Nucleation of superconductivity in a film in a stepped magnetic field

The linearized Ginzburg–Landau operator H = −∂²/∂x² + (−i∂/∂y − A(x))² + V(x) acts in the continuum strip, with ∂ψ/∂x = 0 at x = 0 and ∂ψ/∂x = 0 at x = 4. The field B = A′ is 0 for 0 < x < 1, 1 for 1 < x < 2.5 and 1 for 2.5 < x < 4, and A(0) = 0. V is 0.5 for 0 < x < 1 and −0.5 for 2.5 < x < 4, and otherwise 0. Enclose E, the bottom of the spectrum.

Bounds are rounded outwards (lower ones down, upper ones up), and the least values of G and the parabolas' minima are rounded down. Gaps come from the printed numbers.

Here A = 0, x − 1 and x − 1 in turn. For ψ = e^(iky)f(x), the potential for f is (A − k)² + V, with lowest level E(k).

From above, take f = −57 + 44x − 4x² on 1.5 < x < 4, and 0 elsewhere.
x | ∫f² | ∫f′² | ∫Af² | ∫A²f²
1.5 to 2.5 | 4208/15 | 2368/3 | 5216/15 | 46412/105
2.5 to 4 | 28653/10 | 504 | 275049/40 | 4752693/280
The best k is ⟨A⟩ ≈ 2.29636, with energy 0.4111 + 5.5362 − 5.2733 − 0.4554 (the last from V), so E ≤ 0.219.

At k = 2.3, for any continuous F, expanding ∫(f′ + Ff)² ≥ 0 bounds E(k) by the least of G = F′ − F² + (A − 2.3)² + V.
x | F | G | least
0 to 0.25 | −4.48x | 1.31 − 20.0704x² | 0.055
0.25 to 0.5 | −0.47 − 2.6x | 2.9691 − 2.444x − 6.76x² | 0.057
0.5 to 0.75 | −1.11 − 1.32x | 3.2379 − 2.9304x − 1.7424x² | 0.060
0.75 to 1 | −1.62 − 0.64x | 2.5256 − 2.0736x − 0.4096x² | 0.042
1 to 1.25 | −2.7 + 0.44x | 4.04 − 4.224x + 0.8064x² | 0.020
1.25 to 1.5 | −3.05 + 0.72x | 2.3075 − 2.208x + 0.4816x² | 0.079
1.5 to 1.75 | −3.17 + 0.8x | 1.6411 − 1.528x + 0.36x² | 0.069
1.75 to 2 | −3.17 + 0.8x | 1.6411 − 1.528x + 0.36x² | 0.025
2 to 2.25 | −3.17 + 0.8x | 1.6411 − 1.528x + 0.36x² | 0.019
2.25 to 2.5 | −3.17 + 0.8x | 1.6411 − 1.528x + 0.36x² | 0.025
2.5 to 2.75 | −4.27 + 1.24x | −6.6029 + 3.9896x − 0.5376x² | 0.011
2.75 to 3 | −3.5 + 0.96x | −0.9 + 0.12x + 0.0784x² | 0.022
3 to 3.25 | −3.02 + 0.8x | 2.0696 − 1.768x + 0.36x² | 0.005
3.25 to 3.5 | −2.63 + 0.68x | 4.1531 − 3.0232x + 0.5376x² | 0.006
3.5 to 3.75 | −2.21 + 0.56x | 6.0659 − 4.1248x + 0.6864x² | 0.037
3.75 to 4 | −1.31 + 0.32x | 8.9939 − 5.7616x + 0.8976x² | 0.010
The boundary terms have the right sign, as F(0) = 0 ≥ 0 and F(4) = −0.03 ≤ 0, so E(2.3) ≥ 0.005, against an uncertified estimate of 0.136.

A ranges from 0 to 3, and beyond those k the potential only rises. In between, E(k) − k² is a minimum of functions linear in k, so it's concave and lies above its chords. Fine step potentials bound E(k) at each node:
k | E(k) ≥ | parabola below E back to the last node (rounded) | its minimum
0 | 0.708 | – | –
0.8 | 0.709 | k² − 0.7988k + 0.7080 | 0.548 at 0.40
1.5 | 0.464 | k² − 2.6500k + 2.1890 | 0.433 at 1.33
2.1 | 0.159 | k² − 4.1083k + 4.3765 | 0.156 at 2.05
2.2 | 0.141 | k² − 4.4800k + 5.1570 | 0.141 at 2.2
2.29 | 0.136 | k² − 4.5456k + 5.3012 | 0.135 at 2.273
2.4 | 0.144 | k² − 4.6173k + 5.4655 | 0.135 at 2.31
3 | 0.515 | k² − 4.7817k + 5.8600 | 0.144 at 2.4
The weakest stretch, 2.29 to 2.4, gives E ≥ 0.135.

Finite elements at k = 2.29 give E ≤ 0.136284. Adding nodes where the bound is weakest, with each E(k) bounded to five places:
nodes | weakest k | lower | gap/max abs(B) | seconds
2 | 1.53 | −1.7 | 1.8 | 0.08
4 | 0.83 | 0.01 | 0.13 | 0.1
7 | 2.29 | 0.1330 | 0.0033 | 0.2
10 | 2.29 | 0.136219 | 6.5e-5 | 0.3
With 10 nodes, the parabolas stay above the unrounded upper bound outside [2.27, 2.31], so any minimizing k lies there.

At k = 2.29, ⟨x⟩ ≈ 3.29, ⟨(A − k)²⟩ ≈ 0.257 and E″ ≈ 1.4, and the regions hold 2.6e-4, 0.0799 and 0.9198 of the state (uncertified). The commutator bound H ≥ B + V ≥ 0.5 is false here, as it omits a boundary term.